Casimir inequalities for a spin-1 Heisenberg strip with four sites, one triangle and one pentagon per cell

Each cell n ∈ ℤ has spins aₙ, bₙ, cₙ and dₙ of length 1 (ħ = 1), and

H = Σₙ [aₙ·bₙ + aₙ·cₙ + aₙ·dₙ + bₙ·aₙ₊₁ + cₙ·dₙ + dₙ·bₙ₊₁].

Bound the ground-state energy per cell, e, in exact rationals by adding angular momenta.

Bounds and percentage ranges are rounded outwards (lower ends down, upper ends up), but a fraction's decimal after ≈ is rounded to the nearest. The gap and percentages come from the printed bounds.

Averaged over n, let x = ⟨aₙ·bₙ⟩, y = ⟨aₙ·cₙ⟩, z = ⟨aₙ·dₙ⟩, u = ⟨bₙ·aₙ₊₁⟩, v = ⟨cₙ·dₙ⟩ and w = ⟨dₙ·bₙ₊₁⟩, so that e = x + y + z + u + v + w. A block here is two groups of spins, with one coupling inside each and one between them. The pairs in a group of total length A add up to [A(A + 1) − Σs(s + 1)]/2, and groups of lengths A ≥ B have a scalar product in [−B(A + 1), AB]. A block's lowest level is a linear inequality on the means, and a linear program combines these.

Single bonds give x ≥ −2, y ≥ −2, z ≥ −2, u ≥ −2, v ≥ −2 and w ≥ −2, so e ≥ −2 − 2 − 2 − 2 − 2 − 2 = −12.

Blocks of three spins:
- b₁·(a₁ + a₂) ≥ −1×(2 + 1), so x + u ≥ −3 (the last optimum had −4).
- b₂·(d₁ + a₂) ≥ −1×(2 + 1), so x + w ≥ −3 (was −4).
- (a₁ + c₁ + d₁)² ≥ 0 puts its three pairs' sum at or above (0 − 3×2)/2, so y + z + v ≥ −3 (was −6).
- b₂·(d₁ + a₃) ≥ −1×(2 + 1), so u + w ≥ −3 (was −4).
Then e = (1/2)(x + u) + (1/2)(x + w) + (y + z + v) + (1/2)(u + w) ≥ −3/2 − 3/2 − 3 − 3/2 = −15/2 = −7.5. An optimal point is x = −3/2, y = −1, z = −1, u = −3/2, v = −1, w = −3/2.

Blocks of four spins:
- b₂·(d₁ + a₂ + a₃) ≥ −1×(3 + 1), so x + u + w ≥ −4 (was −9/2).
Then e = (x + u + w) + (y + z + v) ≥ −4 − 3 = −7. An optimal point is x = −1, y = −1, z = −1, u = −2, v = −1, w = −1. Such blocks of five or six gain nothing in x, y, z, u, v and w alone.

Bring in the uncoupled p = ⟨bₙ·cₙ⟩, q = ⟨cₙ·bₙ₊₁⟩, r = ⟨bₙ·bₙ₊₁⟩ and t = ⟨aₙ·bₙ₊₁⟩, which must cancel in the end:
- With a₁ + b₁ + c₁ of length 0, 1, 2 or 3, −2 b₂·(a₁ + b₁ + c₁) + a₁·b₁ + a₁·c₁ + b₁·c₁ is at least 0 − 3 = −3, −2 − 2 = −4, −4 + 0 = −4 or −6 + 3 = −3, so x + y + p − 2q − 2r − 2t ≥ −4.
- With b₁ + b₂ of length 0, 1 or 2, 2 a₂·(b₁ + b₂) + b₁·b₂ is at least 0 − 2 = −2, −4 − 1 = −5 or −6 + 1 = −5, so 2x + 2u + r ≥ −5.
- With a₁ + c₁ of length 0, 1 or 2, d₁·(a₁ + c₁) + 2 a₁·c₁ is at least 0 − 4 = −4, −2 − 2 = −4 or −3 + 2 = −1, so 2y + z + v ≥ −4.
- With a₁ + c₁ + b₂ of length 0, 1, 2 or 3, 2 d₁·(a₁ + c₁ + b₂) + a₁·c₁ + a₁·b₂ + c₁·b₂ is at least 0 − 3 = −3, −4 − 2 = −6, −6 + 0 = −6 or −8 + 3 = −5, so y + 2z + 2v + 2w + q + t ≥ −6.
- b₁·c₁ ≤ 1×1, so p ≤ 1.
Then e = (1/5)(x + y + p − 2q − 2r − 2t) + (2/5)(2x + 2u + r) + (1/5)(2y + z + v) + (2/5)(y + 2z + 2v + 2w + q + t) + (1/5)(u + w) − (1/5)p ≥ −4/5 − 2 − 4/5 − 12/5 − 3/5 − 1/5 = −34/5 = −6.8. An optimal point is x = −1, y = −6/5, z = −3/5, u = −9/5, v = −1, w = −6/5, p = 1, q = 4/5, r = 3/5, t = 0.

All two-group blocks of up to six among seven consecutive spins (ordered a₁, b₁, c₁, d₁, a₂, …), with 24 unknowns, give e ≥ −120/19 ≈ −6.3158 from 13 inequalities, a separate certificate that is not printed. The uncoupled p, q, r and t were picked with hindsight, by trying subsets of the means in this program's certificate.

From above, take products of blocks in which two groups at full length are coupled to their least total spin. The projection theorem gives the moments, and a bond between blocks has their product. Periods of 1 and 2 cells were searched.
- Single spins, repeated every cell: point a₁, d₁ up and b₁, c₁ down. Then x = −1, y = −1, z = 1, u = −1, v = −1 and w = −1, so e ≤ −4.
- Pairs: nothing lower was found.
- Up to five spins, repeated every two cells: couple d₁ + a₂ + a₃ (spin 3) with b₂ to total spin 2, pointing up, so that, for example, ⟨d₁·b₂⟩ = −4/3, ⟨dᶻ₁⟩ = 8/9 and ⟨bᶻ₂⟩ = −2/3; couple c₂ + b₃ (spin 2) with d₂ to total spin 1, pointing down, so that, for example, ⟨c₂·d₂⟩ = −3/2, ⟨cᶻ₂⟩ = −3/4 and ⟨dᶻ₂⟩ = 1/2; point c₁ down. Then x = (−2/3 − 4/3)/2 = −1, y = (−8/9 − 2/3)/2 = −7/9, z = (64/81 + 4/9)/2 = 50/81, u = (−2/3 − 4/3)/2 = −1, v = (−8/9 − 3/2)/2 = −43/36 and w = (−4/3 − 3/2)/2 = −17/12, so e ≤ −773/162 ≈ −4.7716.

Numerically, locally translation-invariant density matrices on 7 spins certify e ≥ −6.100 (0.4 s for the best cluster tried), and a matrix-product state of bond dimension 32 certifies e ≤ −5.703 (3 s). The gap between the rational bounds −120/19 (from all two-group blocks) and −773/162 is 1.544, about 27% of |e| ≈ 5.703. By the numerical bounds, the rational lower bound's own error is 13 to 40% of that gap.

The matrix-product state has x = −1.104, y = −1.032, z = 0.401, u = −1.193, v = −1.439, w = −1.336, p = 0.698, q = 0.791, r = 0.547 and t = −0.345 (uncertified). Its excess over −34/5, which includes its own error, is the sum of each inequality's slack times its multiplier:

inequality | slack | multiplier | product
x + y + p − 2q − 2r − 2t ≥ −4 | 0.576 | 1/5 | 0.115
2x + 2u + r ≥ −5 | 0.953 | 2/5 | 0.381
2y + z + v ≥ −4 | 0.898 | 1/5 | 0.180
y + 2z + 2v + 2w + q + t ≥ −6 | 0.666 | 2/5 | 0.266
u + w ≥ −3 | 0.471 | 1/5 | 0.094
p ≤ 1 | 0.302 | 1/5 | 0.060

These products, from the rounded means, add up to 1.096.

With coupling J on the w bonds, e = x + y + z + u + v + Jw. Leaving out the uncoupled pairs, the inequalities above give:

J | optimal x, y, z, u, v, w | e ≥
0 to 1 | −2, −1, −1, −1, −1, −1 | −6 − J
1 to 4 | −1, −1, −1, −1, −1, −2 | −5 − 2J